A two-dimensional donor in a magnetic field, with a flux line: moment bounds

In effective atomic units H = ½(p + A)² − 1/r in the continuum plane, with A_φ = 2r + (1/3)/r and no spin. Enclose E, the lowest level that goes as e^(imφ) with m = −1 and vanishes at the origin.

Bounds are rounded outwards (lower ones down, upper ones up). Gaps and percentages come from the printed numbers.

The radial potential is (2/9)/r² − 1/r − 4/3 + 2r². Without the charge, the lowest radial function is g = r^(2/3) exp(−r²), at 2. Write E = 2 − b. Then b > 0, and dropping the r² term gives b ≤ 544/147.

The true radial function ψ is positive, so μⱼ = ∫rʲgψ dr are moments of a positive measure. Testing the equation against rʲg gives (b + 2j)μⱼ₊₁ = μⱼ + ½j(j + 4/3)μⱼ₋₁. From μ₀ = 1,
  μ₁ = 1/b
  μ₂ = (μ₁ + (7/6)μ₀)/(b + 2) = (6 + 7b)/[6b(2 + b)]
  μ₃ = (μ₂ + (10/3)μ₁)/(b + 4) = (46 + 27b)/[6b(2 + b)(4 + b)]
  μ₄ = (μ₃ + (13/2)μ₂)/(b + 6) = (404 + 496b + 91b²)/[12b(2 + b)(4 + b)(6 + b)]
  μ₅ = (μ₄ + (32/3)μ₃)/(b + 8) = (18876 + 14800b + 2001b²)/[36b(2 + b)(4 + b)(6 + b)(8 + b)]
  μ₆ = (μ₅ + (95/6)μ₄)/(b + 10) = (344792 + 444940b + 120282b² + 8645b³)/[72b(2 + b)(4 + b)(6 + b)(8 + b)(10 + b)]

So every Hankel determinant of the moments is positive. Each is cleared of positive factors here, and solved within the interval left so far.
  μ₀μ₂ − μ₁²: −12 + 7b² > 0, so b ≥ 1.3093.
  μ₁μ₃ − μ₂²: 408 + 228b − 118b² − 49b³ > 0, so b ≤ 2.0001.
  3×3, from μ₀ to μ₄: 5472 − 11088b − 23088b² − 3768b³ + 7766b⁴ + 3523b⁵ + 392b⁶ > 0, so b ≥ 1.5455.
  3×3, from μ₁ to μ₅: 12769344 + 22849920b + 10824720b² − 3654240b³ − 5352916b⁴ − 1977080b⁵ − 307885b⁶ − 17346b⁷ > 0, so b ≤ 1.6044.
  4×4, from μ₀ to μ₆: 88396710912 + 228798231552b + 147388453632b² − 102746838528b³ − 179818388352b⁴ − 70900200576b⁵ + 15942395872b⁶ + 24707128064b⁷ + 10104451892b⁸ + 2191149044b⁹ + 271099103b¹⁰ + 18029438b¹¹ + 499408b¹² > 0, so b ≥ 1.5763.

To illustrate, take b a little off the final result. At b = 1.56, μ₁ to μ₆ are 0.641026, 0.507779, 0.475635, 0.499497, 0.582943 and 0.734571, and the matrix from μ₀ has pivots 1.00, 0.0969, 0.00895 and −0.060. At b = 1.6, μ₁ to μ₇ are 0.625000, 0.497685, 0.460896, 0.486296, 0.562763, 0.712280 and 0.962725, and the matrix from μ₁ has pivots 0.625, 0.0646, 0.00259 and −0.23. So both are excluded.

Exact root isolation continues this, with abs(b) taken at the last upper bound:
last moment | degree in b | b ≥ | b ≤ | gap/abs(b) | seconds
μ₂ | 2 | 1.3 | 3.8 | 1.6 | <0.001
μ₃ | 3 | 1.30 | 2.01 | 0.45 | 0.001
μ₄ | 6 | 1.54 | 2.01 | 0.30 | 0.002
μ₅ | 7 | 1.545 | 1.605 | 0.038 | 0.003
μ₆ | 12 | 1.576 | 1.605 | 0.018 | 0.006
μ₇ | 14 | 1.5763 | 1.5816 | 0.0034 | 0.009
μ₈ | 20 | 1.5794 | 1.5816 | 0.0014 | 0.02
μ₉ | 22 | 1.57942 | 1.57988 | 2.9e-4 | 0.02
μ₁₀ | 30 | 1.57970 | 1.57988 | 1.1e-4 | 0.04
μ₁₁ | 33 | 1.579706 | 1.579744 | 2.4e-5 | 0.04
μ₁₂ | 42 | 1.579730 | 1.579744 | 8.9e-6 | 0.07
μ₁₃ | 45 | 1.5797308 | 1.5797339 | 2.0e-6 | 0.1
μ₁₄ | 56 | 1.5797328 | 1.5797339 | 7.0e-7 | 0.2
So 0.4202661 ≤ E ≤ 0.4202672. First-order theory gives b ≈ √2·Γ(7/6)/Γ(5/3) ≈ 1.453, which understates the binding by 8.0%.